The three lowest ¹P° levels of He, with all forces screened at κ = 0.002

Two electrons move in continuous space around a fixed nucleus of charge 2. In atomic units,
H = p₁²/2 + p₂²/2 − 2exp(−0.002r₁)/r₁ − 2exp(−0.002r₂)/r₂ + exp(−0.002r₁₂)/r₁₂.
The ¹P° sector has L = 1, odd parity and symmetry in the positions of 1 and 2. Its continuum starts at E∞, the screened 1s energy of He⁺. Enclose its lowest levels E₁ ≤ E₂ ≤ E₃, relative to the binding energies Bₖ = E∞ − Eₖ, taking the bound on E₄ from a homotopy.

Bounds and the final ranges are rounded outwards (lower ends down, upper ends up), but Ritz values along the path to the nearest. Gaps, shortfalls and margins come from the printed numbers, unless stated otherwise.

The start. Dropping exp(−0.002r₁₂)/r₁₂ leaves H(0), two electrons in −2exp(−0.002r)/r. Counting nodes in interval arithmetic gives −1.996002999 ≤ E∞ ≤ −1.996002997. Every other orbital lies above −0.50, and twice that exceeds E∞, so below E∞ one electron stays in 1s. Screening raises a level by between 0 and 0.004:
orbital | Coulomb | screened ≥ | Coulomb + 0.004
2p | −0.500000 | −0.496011 | −0.496000
3p | −0.222222 | −0.218248 | −0.218222
4p | −0.125000 | −0.121048 | −0.121000
5p | −0.080000 | −0.076073 | −0.076000
6p | −0.055556 | −0.051660 | −0.051556
7p | −0.040816 | −0.036960 | −0.036816
8p | −0.031250 | −0.027434 | −0.027250
9p | −0.024691 | −0.020924 | −0.020691
10p | −0.020000 | −0.016285 | −0.016000
11p | −0.016529 | −0.012869 | −0.012529
12p | −0.013889 | −0.010290 | −0.009889
Adding E∞, the lowest ¹P° levels of H(0) are at least −2.49202 (1s2p), −2.21426 (1s3p), −2.11706 (1s4p), −2.07208 (1s5p), −2.04767 (1s6p), −2.03297 (1s7p), −2.02344 (1s8p), −2.01693 (1s9p), −2.01229 (1s10p), −2.00888 (1s11p) and −2.00630 (1s12p).

The homotopy. H(t) = H(0) + t exp(−0.002r₁₂)/r₁₂ increases with t, so a lower bound on a level holds for all later t. Each step picks a t at which level j is still under the known bound ρ on level j + 1, and bounds level j by Temple's inequality, Eⱼ ≥ ⟨H⟩ − σ²/(ρ − ⟨H⟩), for a function of 183 terms with variance σ². It starts from H(0)'s level 11, and rounds each bound down:
t | known | ⟨H(t)⟩ | σ² | new
0.175 | E₁₁ ≥ −2.0063 | −2.006443 | 1.17e-8 | E₁₀ ≥ −2.00653
0.34 | E₁₀ ≥ −2.00653 | −2.006719 | 3.52e-8 | E₉ ≥ −2.00691
0.495 | E₉ ≥ −2.00691 | −2.007168 | 6.34e-8 | E₈ ≥ −2.00742
0.645 | E₈ ≥ −2.00742 | −2.007770 | 9.66e-8 | E₇ ≥ −2.00805
0.8 | E₇ ≥ −2.00805 | −2.008378 | 1.37e-7 | E₆ ≥ −2.0088
0.95 | E₆ ≥ −2.0088 | −2.009253 | 1.90e-7 | E₅ ≥ −2.00968
1 | E₅ ≥ −2.00968 | −2.013977 | 3.23e-7 | E₄ ≥ −2.01406
So the index falls from 11 to 4, and that level's Ritz value at t = 1 is −2.01398.

The lowest Ritz values along the path, in the homotopy's space of 183 terms:
t | E₁ | E₂ | E₃ | E₄ | E₅
0 | −2.49201 | −2.21425 | −2.11705 | −2.07208 | −2.04766
0.25 | −2.37218 | −2.16187 | −2.08793 | −2.05367 | −2.03505
0.5 | −2.27071 | −2.11702 | −2.06295 | −2.03787 | −2.02424
0.75 | −2.18630 | −2.07954 | −2.04204 | −2.02465 | −2.01521
1 | −2.11786 | −2.04917 | −2.02512 | −2.01398 | −2.00794

Temple and Lehmann. Take the bound on E₄ as ρ = −2.01406. No level lies between E₃ and ρ, so (H − E₃)(H + 2.01406) ≥ 0. Any ψ with ⟨H⟩ < −2.01406 and variance σ² then gives E₃ ≥ ⟨H⟩ − σ²/(−2.01406 − ⟨H⟩). Temple's bound uses the third Rayleigh–Ritz function, and Lehmann's the function that maximizes the right-hand side, among
ψ = [w₂P(Ω) + w₁P(Ω − 2)] exp(−2r₁ − 0.19r₂) + w₂P(Ω − 2) exp(−3r₁ − 3r₂) + (1 ↔ 2),
where wⱼ = xⱼ + iyⱼ, and each P(n) is any polynomial of degree n in r₁, r₂, r₁₂ (absent for n < 0). The table gives the Ritz upper bound, that function's variance, the two lower bounds, and the gap from Lehmann to Ritz.
Ω | terms | Ritz | σ² | Temple | Lehmann | gap/B₃ | seconds
1 | 4 | −0.050 | 1.35 | – | – | – | 0.06
2 | 12 | −2.0221 | 2.91e-4 | −2.059 | −2.0319 | 0.34 | 0.2
3 | 28 | −2.0243 | 5.39e-4 | −2.077 | −2.0259 | 0.055 | 0.4
4 | 55 | −2.02499 | 4.71e-4 | −2.069 | −2.02552 | 0.018 | 0.9
5 | 96 | −2.02509 | 2.41e-4 | −2.047 | −2.02530 | 0.0072 | 2
6 | 154 | −2.02511 | 9.34e-5 | −2.0336 | −2.02527 | 0.0055 | 5
Up to Ω = 1 the Ritz value exceeds −2.01406, so no lower bound is given. Interval arithmetic certifies −2.02527 ≤ E₃ ≤ −2.02511, and the upper bound gives the scale B₃ ≈ 0.02911.

A certificate of 10 terms:
ψ = (1 − 0.84r₂ − 0.015r₁₂ + 0.13r₂² + 0.0024r₂r₁₂ − 0.0048r₂³ − 0.000081r₂²r₁₂) w₂ exp(−2r₁ − 0.19r₂) + (−3.5r₂ − 2.3r₁ + 0.84r₁₂) w₂ exp(−3r₁ − 3r₂) + (1 ↔ 2)
has ⟨H⟩ ≈ −2.018906 and σ² ≈ 3.35e-5. Subtracting 3.35e-5/0.004846 gives E₃ ≥ −2.02582, which is 0.024 B₃ short of the upper bound. Refitting without each term in turn, with unrounded coefficients, multiplies the shortfall by 1.1, 1.9, 1.0, 3.9, 1.1, 7.9, 1.1, 1.1, 1.1, 1.0.

Where the slack in E₃ is. By quadrature, each range of the larger distance holds these shares of the Ritz function's probability and variance:
max(r₁, r₂) | probability at Ω = 5 | σ² at Ω = 2 | σ² at Ω = 5
below 0.2 | < 0.1% | 0.3% | 6.3%
0.2 to 2 | 0.6% | 70.8% | 68.6%
2 to 20 | 25.8% | 25.9% | 21.6%
20 to 60 | 73.6% | 3.0% | 3.1%
above 60 | < 0.1% | < 0.1% | 0.4%

Level 2. The lower bound on E₃, rounded down, now serves as ρ = −2.0253, with
ψ = [w₂P(Ω) + w₁P(Ω − 2)] exp(−2r₁ − 0.56r₂) + w₂P(Ω − 2) exp(−3r₁ − 3r₂) + (1 ↔ 2).
Ω | terms | Ritz | σ² | Temple | Lehmann | gap/B₂ | seconds
1 | 4 | −1.980 | 0.0558 | – | – | – | 0.05
2 | 12 | −2.039 | 0.00658 | −2.52 | −2.119 | 1.5 | 0.2
3 | 28 | −2.047 | 0.00259 | −2.17 | −2.066 | 0.36 | 0.4
4 | 55 | −2.0488 | 5.44e-4 | −2.072 | −2.0510 | 0.041 | 0.6
5 | 96 | −2.04912 | 1.24e-4 | −2.0544 | −2.04938 | 0.0049 | 1
6 | 154 | −2.049168 | 1.66e-5 | −2.04987 | −2.049191 | 4.3e-4 | 3
Up to Ω = 1 the Ritz value exceeds −2.0253, so no lower bound is given. So −2.049191 ≤ E₂ ≤ −2.049168, and the upper bound gives the scale B₂ ≈ 0.05317.

A certificate of 9 terms:
ψ = (1 + 0.021r₁₂ + 0.11r₂² − 0.15r₁r₂ + 0.15r₁r₁₂ − 0.027r₂³ + 0.014r₁r₂² − 0.014r₁r₁₂²) w₂ exp(−2r₁ − 0.56r₂) + (0.99r₁₂) w₂ exp(−3r₁ − 3r₂) + (1 ↔ 2)
has ⟨H⟩ ≈ −2.0486 and σ² ≈ 7.76e-4. Subtracting 7.76e-4/0.0233 gives E₂ ≥ −2.082, which is 0.62 B₂ short of the upper bound. Refitted without each term in turn, the shortfall grows by factors of 1.4, 1.0, 1.5, 1.3, 1.3, 2.2, 1.3, 1.3, 1.1.

What mattered for E₂. With the space at Ω = 5 restricted in one way at a time, the unrounded bounds lie this far from the unrounded Ritz value at Ω = 6, in units of B₂:
restriction | terms | Ritz above | Lehmann below
full space | 96 | 7.9e-4 | 0.0040
without exp(−3r₁ − 3r₂) | 76 | 0.0015 | 0.029
no r₁₂ in P | 41 | 0.0079 | 0.25
even powers of r₁₂ in P | 60 | 0.0021 | 0.21
P linear in r₁₂ | 68 | 8.8e-4 | 0.051
P quadratic in r₁₂ | 84 | 8.0e-4 | 0.0064
only the factor w₂ | 76 | 8.4e-4 | 0.0056

Level 1. The lower bound on E₂, rounded down, now serves as ρ = −2.0492, with
ψ = [w₂P(Ω) + w₁P(Ω − 2)] exp(−2r₁ − 0.85r₂) + w₂P(Ω − 2) exp(−3r₁ − 3r₂) + (1 ↔ 2).
Ω | terms | Ritz | σ² | Temple | Lehmann | gap/B₁ | seconds
0 | 1 | −2.04 | 0.0887 | – | – | – | 0.02
1 | 4 | −2.107 | 0.00964 | −2.28 | −2.26 | 1.3 | 0.06
2 | 12 | −2.116 | 0.00290 | −2.160 | −2.129 | 0.11 | 0.2
3 | 28 | −2.11769 | 5.35e-4 | −2.1256 | −2.1193 | 0.013 | 0.3
4 | 55 | −2.11784 | 7.62e-5 | −2.1190 | −2.11802 | 0.0015 | 0.6
5 | 96 | −2.117854 | 7.75e-6 | −2.11797 | −2.117872 | 1.5e-4 | 2
6 | 154 | −2.11785597 | 6.77e-7 | −2.1178659 | −2.1178572 | 1.0e-5 | 3
Up to Ω = 0 the Ritz value exceeds −2.0492, so no lower bound is given. At Ω = 2, by the unrounded values, Lehmann gives up about 8.6e-4 in ⟨H⟩ to cut σ² from 0.00290 to 8.50e-4. So −2.1178572 ≤ E₁ ≤ −2.11785597, and the upper bound gives the scale B₁ ≈ 0.1219.

A certificate of 8 terms:
ψ = (1 + 0.36r₂ + 0.39r₁₂ − 0.14r₁r₂ + 0.14r₁r₁₂ − 0.074r₁₂² + 0.035r₂³ + 0.0079r₂r₁₂²) w₂ exp(−2r₁ − 0.85r₂) + (1 ↔ 2)
has ⟨H⟩ ≈ −2.11723 and σ² ≈ 4.806e-4. Subtracting 4.806e-4/0.06803 gives E₁ ≥ −2.1243, which is 0.053 B₁ short of the upper bound. Refitted without each term in turn, the shortfall grows by factors of 6.6, 2.5, 4.0, 2.7, 2.8, 2.2, 8.1, 1.5.

Uncertified moments of three trial functions for E₁, where a cusp is the mean logarithmic slope of ψ at contact:
function | Ritz, Ω = 2 | Lehmann, Ω = 2 | Ritz, Ω = 6
⟨r₁⟩ = ⟨r₂⟩ | 2.737 | 2.628 | 2.911
⟨r₁₂⟩ | 4.792 | 4.579 | 5.138
⟨1/r₁₂⟩ | 0.2558 | 0.2655 | 0.2450
cusp in r₁ (Kato's value: −2) | −2.001 | −1.998 | −2.000

What the starting level buys:
start at t = 0 | steps in t | E₄ ≥ | margin over E₃'s upper bound, in B₃
E₄ ≥ −2.07208 | none | −2.07208 | too low
E₅ ≥ −2.04767 | 0.33 | −2.04877 | too low
E₆ ≥ −2.03297 | 0.285, 0.56 | −2.03504 | too low
E₇ ≥ −2.02344 | 0.255, 0.495, 0.73 | −2.02626 | too low
E₈ ≥ −2.01693 | 0.225, 0.44, 0.65, 0.86 | −2.02032 | 0.16
E₉ ≥ −2.01229 | 0.205, 0.4, 0.59, 0.775, 0.96 | −2.01612 | 0.31
E₁₀ ≥ −2.00888 | 0.19, 0.365, 0.535, 0.705, 0.87, 1 | −2.01414 | 0.38
E₁₁ ≥ −2.0063 | 0.175, 0.34, 0.495, 0.645, 0.8, 0.95, 1 | −2.01406 | 0.38

What follows. One unit of energy is about 27.211 eV, and the approximate values come from the lower ends. The last 2 columns show how far each lower bound falls short of the best upper one, divided by that level's scale.
k | Bₖ | ≈ Bₖ in eV | H(0) | Lehmann
1 | 0.12185297 to 0.12185421 | 3.32 | 3.1 | 1.0e-5
2 | 0.053165 to 0.053189 | 1.45 | 3.1 | 4.3e-4
3 | 0.02910 to 0.02927 | 0.792 | 3.2 | 0.0055
The fourth ¹P° level is bound by at most 0.019.